Metropolis dynamics of an Ising chain with second-neighbour coupling

Each site of an infinite chain has a spin + or −. A configuration's weight has a factor 3/2 for each pair of equal neighbours, 1/3 for each equal pair at distance 2 and 2 for each + spin. Each site flips at the rate min(1, new weight/old weight). Bound the generator's gap Δ in equilibrium.

All bounds are rounded outwards (lower ones down, upper ones up), and the certificate's g − Σa is rounded down. The percentage width comes from the printed bounds, as does the percentage after “at least”, which is rounded down.

Minus the generator is H = Σhᵢ, where hᵢ flips site i (the dot), and is a projector times the sum g of its two rates:
context | + → − | − → + | g
++·++ | 1 | 1/2 | 3/2
++·+− −+·++ | 2/9 | 1 | 11/9
++·−+ +−·++ | 1 | 2/9 | 11/9
++·−− +−·+− −+·−+ −−·++ | 1/2 | 1 | 3/2
+−·−+ | 1 | 8/81 | 89/81
+−·−− −−·−+ | 1 | 8/9 | 17/9
−+·+− | 2/81 | 1 | 83/81
−+·−− −−·+− | 1/18 | 1 | 19/18
−−·−− | 1/8 | 1 | 9/8

Path coupling gives Δ ≥ κ if a one-site difference between two copies always heals faster, by κ, than it spreads. It spreads to a neighbour at the difference of that neighbour's two flip rates. The worst contexts, one for each net rate:
context | healing rate | spreading rates at offsets −2,−1,1,2 | net
++−+·+−−+ | 83/81 | 1/2, 0, 1/2, 7/9 | −61/81
+−−+·++−− | 11/9 | 7/9, 1/2, 5/18, 4/9 | −7/9
++++·+−−+ | 11/9 | 7/9, 0, 1/2, 7/9 | −5/6
++−+·−−++ | 19/18 | 1/2, 1/2, 10/81, 7/9 | −137/162
+−−+·+−−+ | 83/81 | 7/9, 1/2, 1/2, 7/9 | −124/81
So it fails.

On 2 free sites (in parentheses) between fixed ones, the slowest blocks of H are
++(++,+−,−+,−−)++ (and 1 more with this spectrum): [[36,−18,−18,0], [−9,27,0,−18], [−9,0,27,−18], [0,−4,−4,8]]/18, characteristic polynomial x(2x − 3)(18x² − 71x + 56), eigenvalues 0, (71 − √1009)/36, 3/2, (71 + √1009)/36
+−(++,+−,−+,−−)+− (and 1 more with this spectrum): [[166,−4,−162,0], [−162,324,0,−162], [−36,0,45,−9], [0,−16,−162,178]]/162, eigenvalues 0, 1.03, 1.24, 2.13
+−(++,+−,−+,−−)−− (and 1 more with this spectrum): [[40,−4,−36,0], [−72,144,0,−72], [−72,0,81,−9], [0,−64,−72,136]]/72, characteristic polynomial x(1296x³ − 7218x² + 12142x − 6291), eigenvalues 0, 1.05, 1.57, 2.95
−+(++,+−,−+,−−)−− (and 1 more with this spectrum): [[85,−81,−4,0], [−162,171,0,−9], [−162,0,324,−162], [0,−162,−144,306]]/162, eigenvalues 0, 1.02, 1.53, 2.92
−−(++,+−,−+,−−)−−: [[8,−4,−4,0], [−72,81,0,−9], [−72,0,81,−9], [0,−72,−72,144]]/72, eigenvalues 0, 1, 9/8, 161/72

On 3 free sites, the slowest blocks of H are
++(+++,++−,+−+,+−−,−++,−+−,−−+,−−−)++: [[486,−162,−162,0,−162,0,0,0], [−81,279,0,−162,0,−36,0,0], [−81,0,405,−162,0,0,−162,0], [0,−36,−36,153,0,0,0,−81], [−81,0,0,0,279,−36,−162,0], [0,−162,0,0,−162,486,0,−162], [0,0,−36,0,−36,0,153,−81], [0,0,0,−162,0,−16,−162,340]]/162, eigenvalues 0, 13/18, 1.17, 35/18, 2.11, …
+−(+++,++−,+−+,+−−,−++,−+−,−−+,−−−)−+: [[1312,−648,−16,0,−648,0,0,0], [−144,504,0,−36,0,−324,0,0], [−648,0,1944,−648,0,0,−648,0], [0,−648,−64,1360,0,0,0,−648], [−144,0,0,0,504,−324,−36,0], [0,−648,0,0,−648,1377,0,−81], [0,0,−64,0,−648,0,1360,−648], [0,0,0,−576,0,−648,−576,1800]]/648, eigenvalues 0, 0.737, 1.05, 2.02, 2.14, …

A short certificate, checked exactly, is M = 0.5{h₁,h₂} + 0.5{h₂,h₃} + {h₁,h₃} + ΣᵢΣ_P aᵢ(P) g(P) Pᵢ ≥ 0, where h = Σg(P) P, with one projector P for each context:
context | g | a₁, a₂, a₃ | g − Σa
++·++ | 3/2 | 0.63, 0.05, 0.61 | 0.21
++·+− | 11/9 | 0.75, 0.05, 0.21 | 0.212
++·−+ | 11/9 | 0.57, 0.03, 0.41 | 0.212
++·−− | 3/2 | 0.76, 0.02, 0.51 | 0.21
+−·++ | 11/9 | 0.41, 0.03, 0.57 | 0.212
+−·+− | 3/2 | 0.82, 0.05, 0.42 | 0.21
+−·−+ | 89/81 | 0.5, −0.15, 0.53 | 0.218
+−·−− | 17/9 | 0.85, 0.05, 0.77 | 0.218
−+·++ | 11/9 | 0.2, 0.05, 0.76 | 0.212
−+·+− | 83/81 | 0.4, 0.15, 0.26 | 0.214
−+·−+ | 3/2 | 0.43, 0.05, 0.81 | 0.21
−+·−− | 19/18 | 0.35, 0, 0.49 | 0.215
−−·++ | 3/2 | 0.5, 0.02, 0.77 | 0.21
−−·+− | 19/18 | 0.49, 0, 0.35 | 0.215
−−·−+ | 17/9 | 0.8, 0, 0.87 | 0.218
−−·−− | 9/8 | 0.45, 0.02, 0.44 | 0.215
The anticommutators have total weight 1 at each distance up to 2, as in H², and farther terms commute and have products ≥ 0. So the translates of M add up to at most H² − 0.21H, and Δ ≥ 0.21.

The transfer matrix on ++, +−, −+, −− is [[6,6,0,0], [0,0,4,9], [18,2,0,0], [0,0,12,3]]/6. From 18x⁴ − 27x³ + 5x² − 48x − 128 = 0 its top eigenvalue is 2.381, with left vector (1, 0.4845, 0.4603, 0.3864) and right (1, 1.381, 1.453, 1.546). Unrounded, these give P(+++) = 0.14311, P(++−) = 0.19760, P(+−+) = 0.06718, P(+−−) = 0.16073, P(−++) = 0.19760, P(−+−) = 0.03032, P(−−+) = 0.16073, P(−−−) = 0.04273.

Upper bounds. A test function Σₓe^(ikx)uₓ gives Δ ≤ f/S, its Dirichlet form over its variance, per site. Below, [w] is 1 where the string w occurs and 0 elsewhere. For u = spin at k = π/2, f sums probability × rate × |change|² over one direction of each move that contributes: ++(−→+)++ 0.050496 × 1/2 × 4; ++(−→+)+− 0.0077471 × 1 × 4; ++(−→+)−+ 0.11009 × 2/9 × 4; ++(−→+)−− 0.029267 × 1 × 4; −+(−→+) 0.030315 × 1 × 4; +−(−→+)++ 0.11009 × 2/9 × 4; +−(−→+)+− 0.016890 × 1 × 4; +−(−→+)−+ 0.026667 × 8/81 × 4; +−(−→+)−− 0.0070895 × 8/9 × 4; −−(−→+)+ 0.033757 × 1 × 4; −−(−→+)−+ 0.0070895 × 8/9 × 4; −−(−→+)−− 0.0018847 × 1 × 4. S is the Fourier sum of the covariances at all distances, and both come from unrounded values. The best few distinct bounds from each length of string, with k the best multiple of π/2 or π/3 for each u:
u | mean | covariance at distance 0, 1, … | k | S | f | Δ ≤
spin | 0.137 | 0.981, 0.0695, −0.452 | π/2 | 2.596 | 0.8371 | 0.323
[++] | 0.341 | 0.225, 0.0270, −0.0560 | π/2 | 0.4366 | 0.2341 | 0.537
[+−] | 0.228 | 0.176, −0.0519, −0.0430 | π/2 | 0.366 | 0.209 | 0.572
[++−] | 0.198 | 0.159, −0.0390, −0.0390 | π/2 | 0.333 | 0.208 | 0.625
[+−−] | 0.161 | 0.135, −0.0258, −0.0258 | π/2 | 0.2562 | 0.1799 | 0.703
[++−−] | 0.139 | 0.120, −0.0194, −0.0194, −0.0194 | π/2 | 0.2185 | 0.1525 | 0.698
Optimizing u on 3, 4, 5, 7, 9 sites (4, 8, 16, 64, 256 parameters, 0.4 s) gives Δ ≤ 0.310, 0.309, 0.3051, 0.3049, 0.3049 at k = 23π/48.

Lower bounds. Let εₘ be the least nonzero level of m consecutive terms with the worst fixed boundary. Terms more than 2 apart commute, so their products are ≥ 0, and ‖h‖ ≤ 17/9. Squaring the block and adding its translates, as Knabe did, then gives Δ ≥ (mεₘ − 2² × 17/9)/(m − 2), which no length below makes positive. More flexibly, a semidefinite program makes Σᵢⱼhᵢhⱼ/(m − |i − j|) − γΣhᵢ/m + Y⊗1 − 1⊗Y ≥ 0 on the block, where Y acts on the excited states of m − 1 terms, within each class of strings that they connect. Over all translates Y cancels and only distant products are missing, so H² ≥ γH and Δ ≥ γ.
m | largest matrix | εₘ ≥ | that boundary | unknowns in Y | γ | seconds
3 | 8 | 13/18 | ++…++ | 96 | 0.236 | 0.07
4 | 16 | 0.6175 | ++…++ | 448 | 0.257 | 0.1
5 | 32 | 0.5459 | ++…++ | 1920 | 0.293 | 2
6 | 64 | 0.4933 | ++…++ | 7936 | 0.2988 | 72
7 | 128 | 0.4717 | ++…++ | – | not run | 0.1
8 | 256 | 0.4371 | ++…++ | – | not run | 0.5

What mattered at m = 5. Each version of that inequality is limited by a worst block state (uncertified), whose products at distance 0, 1, … add up to about the best γ, in units of its energy. With Y = 0 it has 25, <1, 50, <1, 25% of its energy on successive terms, whereas Y forces equal shares.
version | % of its energy in the leading contexts | products by distance | γ
Y = 0 | ++·++: 18, ++·−−: 16, −−·++: 16, ++·−+: 11, the rest: 39 | 1.412, −0.013, −1.422, 0.003, 0.013 | none
no products beyond distance 2 | ++·−+: 12, +−·++: 12, ++·−−: 11, −−·++: 11, the rest: 54 | 1.372, −0.041, −1.078 | 0.253
full | ++·++: 11.8, +−·+−: 11.6, −+·−+: 11.6, ++·−+: 10.9, the rest: 54.1 | 1.403, −0.040, −1.082, 0.003, 0.010 | 0.293

So 0.2988 ≤ Δ ≤ 0.3049, a width of 2.0% of the upper bound. The level ε₈ exceeds Δ by at least 43%.